Ground-state bootstrap of two coupled Kerr oscillators with two-photon driving

Bosonic modes a and b have, with no cut-off on the number of quanta,
  H = a†²a² − a†a + 2(a†² + a²) + 0.5b†²b² + 2b†b + (b†² + b²) + 2(a†b + b†a).
Bound its lowest eigenvalue E₀ on both sides.

Bounds, including derived ones, are rounded outwards (lower ones down, upper ones up). Widths and growth factors come from the printed numbers, and keep two significant digits.

Means are taken in a ground state, averaged over (a, b) → (−a, −b) and complex conjugation, so they are real. The equations of motion are
  [a, H] = 2a†a² + 4a† − a + 2b
  [b, H] = b†b² + 2a + 2b† + 2b
Stationarity, ⟨[O, H]⟩ = 0, gives
  O = a²: 4⟨a†a³⟩ + 8⟨a†a⟩ + 4⟨ab⟩ + 4 = 0
  O = a†b: −2⟨a†b†a²⟩ + ⟨b†²ab⟩ + 2⟨a†a⟩ − 2⟨ab⟩ + 3⟨b†a⟩ − 2⟨b†b⟩ = 0
  O = ab: 2⟨a†a²b⟩ + ⟨b†ab²⟩ + 2⟨a²⟩ + ⟨ab⟩ + 6⟨b†a⟩ + 2⟨b²⟩ = 0
  O = b²: 2⟨b†b³⟩ + 4⟨ab⟩ + 5⟨b²⟩ + 4⟨b†b⟩ + 2 = 0
No operator lowers the ground energy, so ⟨O†[H, O]⟩ ≥ 0:
  O = a: −2⟨a†²a²⟩ − 4⟨a²⟩ + ⟨a†a⟩ − 2⟨b†a⟩ ≥ 0
  O = a†: 2⟨a†²a²⟩ + 4⟨a²⟩ + 3⟨a†a⟩ + 2⟨b†a⟩ − 1 ≥ 0
  O = b: −⟨b†²b²⟩ − 2⟨b†a⟩ − 2⟨b²⟩ − 2⟨b†b⟩ ≥ 0
  O = b†: ⟨b†²b²⟩ + 2⟨b†a⟩ + 2⟨b²⟩ + 4⟨b†b⟩ + 2 ≥ 0
  O = a†a: −8⟨a²⟩ − 2⟨b†a⟩ ≥ 0
  O = a†b: 2⟨a†²b†a²b⟩ − ⟨a†b†²ab²⟩ − 2⟨a†b†a²⟩ + 4⟨b†a²b⟩ − 2⟨a†ab²⟩ + ⟨a†b†ab⟩ + 2⟨b†²ab⟩ − ⟨b†²b²⟩ − 2⟨b†a⟩ − 2⟨b²⟩ − 3⟨b†b⟩ ≥ 0

By themselves, squares O†O with O above degree 2 add nothing, since their leading terms can't cancel. They count in the rows that impose both ⟨O†O⟩ ≥ 0 and ⟨O†[H, O]⟩ ≥ 0. The table has the least and greatest ⟨H⟩ that the constraints allow, for all O up to a degree, from exactly checked semidefinite duals. The width between them is relative to 0.179, the best upper bound's gain over the best coherent state, whose energy is about −13.990.

constraints | free moments | lower | upper | width | seconds
squares only | 25 | −14.254 | none | — | 0.04
both, degree 2 | 35 | −14.240 | −5.173 | 51 | 0.1
both, degree 3 | 76 | −14.1703 | −14.149 | 0.12 | 0.7
both, degree 4 | 138 | −14.1690370 | −14.169019 | 1.0×10⁻⁴ | 6
both, degree 5 | 225 | −14.169034946 | −14.1690275 | 4.2×10⁻⁵ | 60

A trial state with 30 oscillator states a mode gives E₀ ≤ −14.169034945. With constraints left out at degree 4, each bound's distance from the opposite end of the best interval, [−14.169034946, −14.169034945], grows by the factor in brackets:

restriction | lower | upper
O above degree 2 only annihilates | −14.1787 (×4700) | −13.916 (×16000)
O above degree 2 has at most one creation operator | −14.16948 (×220) | −14.1671 (×120)
no O above degree 2 mixes modes | −14.1703 (×620) | −14.130 (×2400)
⟨O†[H, O]⟩ ≥ 0 only to degree 3, stationarity kept | −14.1690375 (×1.2) | −14.169017 (×1.1)
⟨O†O⟩ only to degree 3 | −14.16916 (×61) | −14.16887 (×10)

With ⟨H⟩ at most the trial state's energy, the constraints bound other means, beside uncertified values.

mean of | certified at degree 4 | an optimum with squares only
a†a | [3.45074, 3.45076] | 3.47
b†b | [2.41884, 2.41887] | 2.42
a†²a² | [11.12490, 11.12496] | 11.07
a†² + a² | [−6.61319, −6.61317] | −6.60
a†b + b†a | [−5.76692, −5.76688] | −5.78
a†b† + ab | [5.72209, 5.72211] | 5.70
a†b†ab | [8.25336, 8.25342] | 8.20

The best coherent state, rounded to a = 1.8i and b = −1.5i, gives E₀ ≤ −13.971. The ratio ⟨a†²a²⟩/⟨a†a⟩² is in [0.9342, 0.9343], so the number distribution is narrower than Poisson's. The covariance of a†a and b†b is negative, in [−0.09358, −0.09336].